The 3dδ level of NaHe¹²⁺ at R = 1 bohr

An electron in ℝ³ has H = −½Δ − 11/r_A − 2/r_B in atomic units, with A and B fixed 1 apart. In ξ = r_A+r_B and η = r_B−r_A, 3dδ has axial angular momentum m = 2, no node in ξ and no node in η. We enclose the 3dδ eigenvalue E.

Bounds are rounded outwards (lower ones down, upper ones up). Gaps and percentages come from the printed numbers, unless stated otherwise.

At R = 0 the level is the 3d state of charge 13, at −169/18. At large R, 3dδ becomes A's n = 3 parabolic state with n₁ = 0, n₂ = 0, at −121/18.

With E = −2p², 2r_Ar_B(H−E) splits into
X = −∂(ξ²−1)∂ + 4/(ξ²−1) + p²(ξ²−1) − 13ξ on ξ > 1 and Y = −∂(1−η²)∂ + 4/(1−η²) + p²(1−η²) − 9η on |η| < 1.
Let α be X's lowest eigenvalue, and β Y's lowest. Both grow with p, and they cancel at the p of 3dδ. So any p and λ with α ≥ λ ≥ −β prove E ≥ −2p², and the reverse inequalities prove the reverse.

For a lower bound take p = 2.06 and λ = −7.3, and put ν = 13/2p = 325/103 and x = 4.12(ξ−1). Expand in Laguerre functions, f = x e^(−x/2) Σ cₖLₖ⁽²⁾(x), whose squared norms go as the binomials C(k+2,2). X is the diagonal 8.24(k+3/2) − ν(ν−1) − 13, plus D†D with D = x d/dx + x/2 − 222/103, minus 8.24/(x+8.24). D†D is a sum of squares that link neighbouring k. The last term is −1 plus more squares, since f²x/(x+8.24) is the minimum of (f−d)² + xd²/8.24 over a second series d with coefficients dₖ. Dropping the squares that reach k ≥ 2 can only lower X + 7.3. It leaves a diagonal tail ≥ 15.3 and this form, exact in the proof and rounded here:
−1.141c₀² + 21.30c₁² + (1.155c₀ + 3c₁)² + (c₀ − d₀)² + 3(c₁ − d₁)² + 0.3641(d₀ − d₁)².
Gaussian elimination, here and below on the exact form, gives the pivots 1.36 (d₀), 0.461 (c₀), 3.11 (d₁), 6.92 (c₁). Each negative one counts an eigenvalue under λ, and with no negative pivot, α ≥ −7.3.

On series Σ (2l+1)uₗPₗ⁽²⁾(η) of associated Legendre functions, Y − 7.3 has the form Σ C(l+2,4)[(2l+1)(l²+l−16.3)uₗ² + 9(l+3)(uₗ−uₗ₊₁)² + 4.2436(l+3)(l+4)(uₗ−uₗ₊₂)²/(2l+3)]. Dropping the squares that reach l ≥ 6 leaves a tail ≥ 25.7 and this symmetric 4×4 band matrix:
l | diagonal | to l+1 | to l+2 | pivot
2 | 11.69 | −45 | −18.19 | 11.7
3 | 263.5 | −270 | −99.02 | 90.2
4 | 1733 | −945 | – | 423
5 | 6319 | – | – | 2105
With no negative pivot, β ≥ 7.3 and E ≥ −2(2.06)² ≥ −8.49.

For an upper bound keep every square, but set the coefficients with k ≥ 2 or l ≥ 6 to zero, which can only raise α and β. At p = 2.03, λ = −7.5 and ν = 650/203, X + 7.5 gives
−1.371c₀² + 20.25c₁² + (1.202c₀ + 3c₁)² + 3(0.2020c₁)² + (c₀ − d₀)² + 3(c₁ − d₁)² + 0.3695(d₀ − d₁)² + 1.478d₁²,
which is about −1.3 at (d₀, c₀, d₁, c₁) = (5, 7, 0, −1), so α < −7.5. Y − 7.5 gives Σ C(l+2,4)[(2l+1)(l²+l−16.5)uₗ² + 9(l+3)(uₗ−uₗ₊₁)² + 4.1209(l+3)(l+4)(uₗ−uₗ₊₂)²/(2l+3)], which is about −50 at (u₂, u₃, u₄, u₅) = (21, 5, 1, 0). So β < 7.5 and E < −8.24.

Keeping N Laguerre and L Legendre terms, and tuning p, gives these bounds on E. The spreads are the distances between the two bounds on α, and on β, at the true p.
N | L | α spread | β spread | lower | upper | gap/(−E) | time
0 | 0 | – | – | −20.4 | none | – | 7 ms
2 | 2 | 0.002 | 6 | −13.7 | −8.0 | 68% | 8 ms
2 | 4 | 0.002 | 0.1 | −8.399 | −8.324 | 0.90% | 8 ms
2 | 6 | 0.002 | 0.0002 | −8.32795 | −8.32694 | 0.012% | 7 ms
3 | 8 | 1×10⁻⁵ | 1×10⁻⁷ | −8.3271748 | −8.3271668 | 9.6×10⁻⁵% | 7 ms
4 | 8 | 4×10⁻⁷ | 1×10⁻⁷ | −8.32716931 | −8.32716899 | 3.8×10⁻⁶% | 8 ms
The first row, with no squares, solves 6p + 6.5/p − 42.25/p² = 17. With long cuts but one whole group of squares omitted, the bound is −12.8 without 9(1−η) (54% too low), −10.9 without p²(1−η²) (31% too low), −8.84 without D†D (6.2% too low) and −8.49 without the differences of the dₖ (2.0% too low).

Uncertified, the eigenfunctions of X and Y for 3dδ have ⟨ξ⟩ = 1.909, ⟨ξ²⟩ = 3.901, ⟨η⟩ = 0.405 and ⟨η²⟩ = 0.260. So ⟨1/r_A⟩ = 2(1.909 + 0.405)/(3.901 − 0.260) = 1.27, ⟨1/r_B⟩ = 2(1.909 − 0.405)/(3.901 − 0.260) = 0.826. Their unrounded values give ⟨−½Δ⟩ = 7.31 and, by the virial theorem, dE/dR = 1.0.

Changing the number of ξ nodes from 0, cuts that reach a gap of 0.01% before rounding give:
level | ξ, η nodes | p | N | L | E
3dδ | 0, 0 | 2.0 | 3 | 6 | [−8.3274, −8.3271]
4dδ | 1, 0 | 1.6 | 4 | 6 | [−4.8306, −4.8305]
5dδ | 2, 0 | 1.3 | 5 | 5 | [−3.1487, −3.1485]
6dδ | 3, 0 | 1.1 | 9 | 5 | [−2.2131, −2.2129]
7dδ | 4, 0 | 0.91 | 14 | 5 | [−1.6398, −1.6397]
Written as −169/(2(n−δ)²), their midpoints have the quantum defects δ ≈ −0.185, −0.182, −0.180, −0.179 and −0.179.